Ground-state bootstrap of a double well coupled to two harmonic modes

On the whole of ℝ³, with ħ = 1, H = ½(p_x² + p_y² + p_z²) + V and
  V = 0.5(x² − 1)² + (y − x)² + 0.5z² + x²z².
Bound the ground energy E₀ on both sides.

Bounds, including derived ones, are rounded outwards (lower ones down, upper ones up). Widths and growth factors come from the printed numbers, and keep two significant digits.

Expanded, V = 0.5x⁴ + x²z² − 2xy + y² + 0.5z² + 0.5. The ground state is invariant under z → −z and (x, y) → (−x, −y). The partial derivatives of V are
  V_x = 2x³ + 2xz² − 2y
  V_y = −2x + 2y
  V_z = 2x²z + z
Stationarity, ⟨[H, O]⟩ = 0, gives
  O = xp_x: ⟨p_x²⟩ = 2⟨x⁴⟩ + 2⟨x²z²⟩ − 2⟨xy⟩
  O = yp_y: ⟨p_y²⟩ = −2⟨xy⟩ + 2⟨y²⟩
  O = zp_z: ⟨p_z²⟩ = 2⟨x²z²⟩ + ⟨z²⟩
  O = xp_y − yp_x: −2⟨x³y⟩ − 2⟨xyz²⟩ − 2⟨x²⟩ + 2⟨xy⟩ + 2⟨y²⟩ = 0
So E₀ = ⟨ε⟩, with ε = 1.5x⁴ + 3x²z² − 4xy + 2y² + z² + 0.5.

Every state has ⟨O†O⟩ ≥ 0, and the ground state also has ⟨O†[H, O]⟩ ≥ 0, as O cannot lower its energy. For O = ∂_x + W, with a polynomial W, these are ⟨P⟩ ≥ 0 and ⟨N⟩ ≥ 0, where
  P = xV_x + W² − W_x, N = ½V_xx − 2WV_x + 0.5|∇W|², and likewise in the other variables.

From below:
  O = ∂_x + 1.1x − 0.8y: P₁ = 2x⁴ + 2x²z² + 1.21x² − 3.76xy + 0.64y² − 1.1
  O = ∂_y − 0.8x + 1.1y: P₂ = 0.64x² − 3.76xy + 3.21y² − 1.1
  O = ∂_z + 0.9z: P₃ = 2x²z² + 1.81z² − 0.9
  ε − 0.5P₁ − 0.5P₂ − 0.5P₃ = 0.5x⁴ + x²z² − 0.925x² − 0.24xy + 0.075y² + 0.095z² + 2.05
This equals 1.4 + 0.095z² + x²z² + Σ vᵀGv, where the positive pivots of G's Gaussian elimination show that it is a sum of squares:
  v = (x², 1), G = [0.5, −0.5625; −0.5625, 0.65], pivots ≈ 0.50, 0.017
  v = (y, x), G = [0.075, −0.12; −0.12, 0.2], pivots ≈ 0.075, 0.0080
Hence E₀ ≥ 1.4.

Give weight 1 to x and z and weight 2 to y and each momentum. Both conditions, for all O up to a total weight, and stationarity, for products of two such O, form a semidefinite program in the moments. Its least and greatest ⟨H⟩ bound E₀, and its duals are checked exactly. The width between the bounds is relative to the zero-point energy, E₀ − min V ≈ 2.18.

constraints | free moments | lower | upper | width | seconds
⟨V⟩ with position moments only | 7 | 0 | none | — | 0.07
weight 2, without ⟨O†[H, O]⟩ ≥ 0 | 7 | 1.56 | none | — | 0.09
weight 2 (10 operators) | 7 | 1.56 | 2.71 | 0.53 | 0.1
weight 3 (22 operators) | 21 | 2.162 | 2.28 | 0.054 | 0.2
weight 4 (49 operators) | 39 | 2.17509 | 2.17604 | 4.4×10⁻⁴ | 0.8
weight 5 (91 operators) | 84 | 2.1752334 | 2.1752426 | 4.2×10⁻⁶ | 6
weight 6 (168 operators) | 134 | 2.17523571 | 2.17523574 | 1.4×10⁻⁸ | 42

Trial states give E₀ ≤ 2.39 (Hartree product) and E₀ ≤ 2.17523573 (24 oscillator states a variable). The bootstrap's upper bound passes the first at weight 3.

With constraints left out at weight 4, each bound's distance from the opposite end of the best interval, [2.17523571, 2.17523573], grows by the factor in brackets:

restriction | lower | upper
no product of two momenta | 2.1740 (×8.5) | 2.1804 (×6.4)
no O above weight 2 mixes variables | 2.145 (×210) | 2.33 (×190)
no O of weight 4 acts on x | 2.1668 (×58) | 2.227 (×64)
no O of weight 4 acts on y | 2.1741 (×7.8) | 2.187 (×15)
no O of weight 4 acts on z | 2.1730 (×15) | 2.191 (×20)

The same constraints bound other means. The further columns are uncertified.

mean of | certified at weight 4 | a loose optimum at weight 2, without ⟨O†[H, O]⟩ ≥ 0 | Hartree product state
x² | [0.4558, 0.4583] | 1.067 | 0.32
y² | [0.5789, 0.5813] | 1.12 | 0.35
z² | [0.37770, 0.37863] | 0.50 | 0.39
xy | [0.2754, 0.2779] | 0.85 | 0 within 10⁻⁴
y²z² | [0.20617, 0.20676] | not fixed | 0.14
x²z² | [0.14706, 0.14798] | 0 within 10⁻⁴ | 0.12
x⁴ | [0.5327, 0.5355] | 1.139 | 0.28
p_x² | [0.8094, 0.8108] | 0.58 | 0.80

The loose optimum has ⟨x⁴⟩/⟨x²⟩² = 1.00, as if |x| took a single value, while the true ratio is in [2.536, 2.578]. The variance of z is at least 0.377, so the dipole sum rule makes its polarizability at least 4 × 0.377² ≥ 0.568. The harmonic approximation min V + ½Σω, with min V ≈ 0 and ω ≈ 1.08, 1.73, 2.61, gives 2.71, which is provably too high.